The order of the low levels of He₂H₂⁴⁺ (line, R = 1.5 bohr)

Two electrons move in the continuum around fixed nuclei: He(1), H(1), He(2) and H(2) lie on a line in that order, with spacing R, where R = 1.5. In atomic units Ĥ = h₁ + h₂ + 1/r₁₂, with h = −∇²/2 − 2/r_He(1) − 1/r_H(1) − 2/r_He(2) − 1/r_H(2). Energies omit the nuclear repulsion, 3·2/1.5 + 1/3 + 4/3 + 2/4.5 ≈ 6.111. The point group is C∞v, of whose rotations about the z axis only multiples of 45° are used to sort the states. Levels are numbered 1¹Σ⁺, 2¹Σ⁺, … in each sector. How much of their order can be proved?

Bounds are rounded outwards (lower ones down, upper ones up). Gaps come from the printed numbers.

The states of h below −0.89 are counted by the eigenvalues above 1 of its Birman–Schwinger kernel. Expanding that in 2024 Sturmians, with a bound on the rest, shows that eigenvalue number 27 is at most 0.973, so there are only 26: 10×σ + 5×π + 2×δ + φ. Gaussian orbitals |i⟩ approximate those, and δ + 5×σ + 3×π more allow for correlation. Bounds on their residuals prove h ≥ Σ eᵢ|i⟩⟨i| − 0.89(1 − P), where P projects on all 39. These are the main ones used below, with their radius about the centre of charge, their mean inverse distance from each kind of centre (which shows where they sit) and their e:

orbital | √⟨r²⟩ | ⟨1/r_He(1)⟩ | ⟨1/r_H(1)⟩ | ⟨1/r_He(2)⟩ | ⟨1/r_H(2)⟩ | e
1σ | 1.26 | 0.40 | 0.78 | 1.87 | 0.62 | −4.043
2σ | 1.94 | 1.77 | 0.79 | 0.50 | 0.28 | −3.633
3σ | 1.70 | 0.80 | 1.11 | 0.72 | 0.54 | −2.693
4σ | 2.52 | 0.37 | 0.50 | 0.82 | 1.06 | −2.125
1π | 1.9 | 0.43 | 0.62 | 0.62 | 0.40 | −2.123

Without repulsion a configuration has its bare energy, the sum of its e. A state with an electron outside P is only known to lie above −4.043 − 0.89 = −4.933, a ceiling on every bound from these orbitals. Bazley's projection restores part of the repulsion: by Cauchy–Schwarz, 1/r₁₂ is at least the operator that is (Q r₁₂ Q)⁻¹ on a set Q of configurations and 0 elsewhere, so that replacement lowers every level. Here Q holds all 1521 products, and the true Ĥ in the same space gives upper bounds (24 s). Each gap is relative to the level's distance below the one-electron ion at −4.041.

level | leading configuration (uncertified) | its bare energy | lower | upper | gap
1¹Σ⁺ | 1σ 2σ 61% | −4.043 − 3.633 = −7.676 | −7.353 | −7.340 | 0.39%
1³Σ⁺ | 1σ 2σ 99% | −4.043 − 3.633 = −7.676 | −7.299 | −7.292 | 0.22%
2¹Σ⁺ | (1σ)² 60% | −4.043 − 4.043 = −8.086 | −6.969 | −6.899 | 2.4%
3¹Σ⁺ | (2σ)² 82% | −3.633 − 3.633 = −7.266 | −6.366 | −6.309 | 2.5%
2³Σ⁺ | 1σ 3σ 98% | −4.043 − 2.693 = −6.736 | −6.199 | −6.183 | 0.75%
4¹Σ⁺ | 1σ 3σ 89% | −4.043 − 2.693 = −6.736 | −6.041 | −5.987 | 2.8%
3³Σ⁺ | 2σ 3σ 89% | −3.633 − 2.693 = −6.326 | −5.859 | −5.846 | 0.72%
5¹Σ⁺ | 2σ 3σ 45% | −3.633 − 2.693 = −6.326 | −5.731 | −5.694 | 2.2%
1³Π | 1σ 1π 92% | −4.043 − 2.123 = −6.166 | −5.676 | −5.667 | 0.55%
4³Σ⁺ | 1σ 4σ 92% | −4.043 − 2.125 = −6.168 | −5.658 | −5.642 | 1.0%
1¹Π | 1σ 1π 84% | −4.043 − 2.123 = −6.166 | −5.632 | −5.619 | 0.82%

The same calculation puts every other level at −5.515 or above, so exactly 5·1 + 1·2 + 4·3 + 1·6 = 25 states lie lower, counting each level's spin and spatial degeneracy. The proved order is 1¹Σ⁺ < 1³Σ⁺ < 2¹Σ⁺ < 3¹Σ⁺ < 2³Σ⁺ < 4¹Σ⁺ < 3³Σ⁺ < 5¹Σ⁺ < 1³Π < 4³Σ⁺ < 1¹Π. Repulsion puts 1³Σ⁺ below 2¹Σ⁺, although 1σ 2σ starts 0.410 above (1σ)².

Separate Temple–Lehmann bounds with correlated Gaussians narrow 1¹Σ⁺ to [−7.341438, −7.341107], 1³Σ⁺ to [−7.2927335, −7.2926793], 2¹Σ⁺ to [−6.90775, −6.90703] and 1³Π to [−5.67018, −5.66862].

Where one configuration makes up at least half of both a triplet and a singlet of the same symmetry, the best of these enclosures test Hund's rule. The means are those of the pure configuration in each spin:

configuration | levels | ⟨r₁₂⟩ | ⟨1/r₁₂⟩ | singlet − triplet | lower level
1σ 2σ | 1³Σ⁺, 1¹Σ⁺ | 2.81, 2.44 | 0.391, 0.577 | [−0.0487587, −0.0483735] | singlet
1σ 3σ | 2³Σ⁺, 4¹Σ⁺ | 2.08, 1.83 | 0.568, 0.787 | [0.142, 0.212] | triplet
1σ 1π | 1³Π, 1¹Π | 2.18, 2.00 | 0.543, 0.651 | [0.03662, 0.05118] | triplet